Temple and Lehmann bounds for a two-Gaussian nucleon–nucleon potential in the s wave

In the continuum in three dimensions, H = −41.5∇² + V(r), in MeV and fm, with V(r) = 150e^(−1.5r²) − 180e^(−0.6r²). Bound the lowest level E with ℓ = 0, using N-term polynomials in r times r e^(−0.6r) or in r² times r e^(−0.2r²) as reduced radial functions. Errors are relative to the binding energy.

Bounds are rounded outwards (lower ones down, upper ones up). Errors and the gap come from the printed numbers.

Temple's bound, E ≥ ⟨H⟩ − σ²/(ρ − ⟨H⟩) with σ² = ⟨H²⟩ − ⟨H⟩², follows from (H − E)(H − ρ) ≥ 0. It needs a ρ above ⟨H⟩ and no higher than the rest of this sector's spectrum. Bargmann's limit on the number of levels, ∫ r max(−V, 0) dr/41.5 ≈ 2.410, doesn't exclude a second one, but a validated node count does, so ρ = 0. For reference, node counting gives −8.0114 < E < −8.0113. The tables give the N-term Ritz upper bound, that state's variance and Temple bound, and Lehmann's lower bound. Brackets give errors from the middle of the node count's interval.

For u = r e^(−0.6r), Hu/u = 49.8/r − 14.94 − 180e^(−0.6r²) + 150e^(−1.5r²). ⟨1/r⟩ = 3/5 = 0.6, ⟨e^(−0.6r²)⟩ ≈ 0.1825583 and ⟨e^(−1.5r²)⟩ ≈ 0.07630481, so ⟨H⟩ ≈ −6.47477. The square is 2480.04/r² − 1488.024/r + 223.2036 − 17928e^(−0.6r²)/r + 5378.4e^(−0.6r²) + 32400e^(−1.2r²) + 14940e^(−1.5r²)/r − 4482e^(−1.5r²) − 54000e^(−2.1r²) + 22500e^(−3r²), so ⟨H²⟩ ≈ 1785.6 − 892.8 + 223.2 − 4082.1 + 981.9 + 3106.3 + 1982.9 − 342.0 − 2870.5 + 798.8 ≈ 691.3 and σ² ≈ 649.4. Temple subtracts 649.4/6.475 ≈ 100.3.
With u normalized and ru added, the matrices of 1, H and H² are S ≈ [[1, 2.5], [2.5, 8.33333]], H ≈ [[−6.47477, −14.3039], [−14.3039, 2.76492]] and G ≈ [[691.285, −444.3], [−444.3, 2636.14]]. From the unrounded entries, Ritz's equation is λ² − 9.75733λ − 106.801 ≈ 0. Lehmann's bound, the best Temple bound in the span, is the root below ρ of det(G − ρH − λ(H − ρS)), here λ² − 125.246λ − 7302.93 ≈ 0.
N | Ritz | its σ² | its Temple bound | Lehmann
1 | −6.47 (19%) | 649 | −106.8 (1230%) | −106.8 (1230%)
2 | −6.54 (18%) | 832 | −134 (1570%) | −43.4 (442%)
3 | −6.686 (17%) | 615.7 | −98.8 (1130%) | −35.8 (347%)
4 | −7.21 (10%) | 243 | −41.0 (412%) | −18.6 (132%)
6 | −7.85 (2.0%) | 131 | −24.6 (207%) | −17.35 (117%)
8 | −7.912 (1.2%) | 261.4 | −41.0 (412%) | −14.49 (81%)
At N = 8 (1.7 s), the Ritz state's innermost 1% of probability carries 83% of σ², and its outermost 1% carries under 1%.

For u = r e^(−0.2r²), Hu/u = 49.8 − 6.64r² − 180e^(−0.6r²) + 150e^(−1.5r²). ⟨r²⟩ = 15/4 = 3.75, ⟨e^(−0.6r²)⟩ = 2√10/25 ≈ 0.2529822 and ⟨e^(−1.5r²)⟩ = 8√19/361 ≈ 0.09659610, so ⟨H⟩ ≈ −6.14738. The square is 2480.04 − 661.344r² + 44.0896r⁴ − 17928e^(−0.6r²) + 2390.4r²e^(−0.6r²) + 32400e^(−1.2r²) + 14940e^(−1.5r²) − 1992r²e^(−1.5r²) − 54000e^(−2.1r²) + 22500e^(−3r²), so ⟨H²⟩ ≈ 2480.040 − 2480.040 + 1033.350 − 4535.465 + 907.093 + 4050.000 + 1443.146 − 151.910 − 3456.000 + 907.934 ≈ 198.15 and σ² ≈ 160.4. Temple subtracts 160.4/6.147 ≈ 26.09.
Adding r²u gives S ≈ [[1, 3.75], [3.75, 23.4375]], H ≈ [[−6.14738, −25.7412], [−25.7412, 272.257]] and G ≈ [[198.147, 1191.01], [1191.01, 28073.5]]. From the unrounded entries, Ritz's equation is λ² − 34.2652λ − 249.203 ≈ 0. Lehmann's is λ² − 24.5329λ − 1773.84 ≈ 0.
N | Ritz | its σ² | its Temple bound | Lehmann
1 | −6.14 (23%) | 160.4 | −32.3 (303%) | −32.3 (303%)
2 | −6.16 (23%) | 166 | −33.2 (314%) | −31.7 (296%)
3 | −7.65 (4.5%) | 46.8 | −13.77 (72%) | −13.49 (68%)
4 | −7.74 (3.4%) | 47.1 | −13.83 (73%) | −13.32 (66%)
6 | −7.913 (1.2%) | 32.3 | −12.00 (50%) | −11.88 (48%)
8 | −7.966 (0.57%) | 20.7 | −10.57 (32%) | −10.49 (31%)
At N = 8 (60 ms), the Ritz state's innermost 1% of probability carries 24% of σ², and its outermost 1% carries 5%.

With ρ = 0, the tables give at best −10.49 ≤ E ≤ −7.966, a gap of 32%.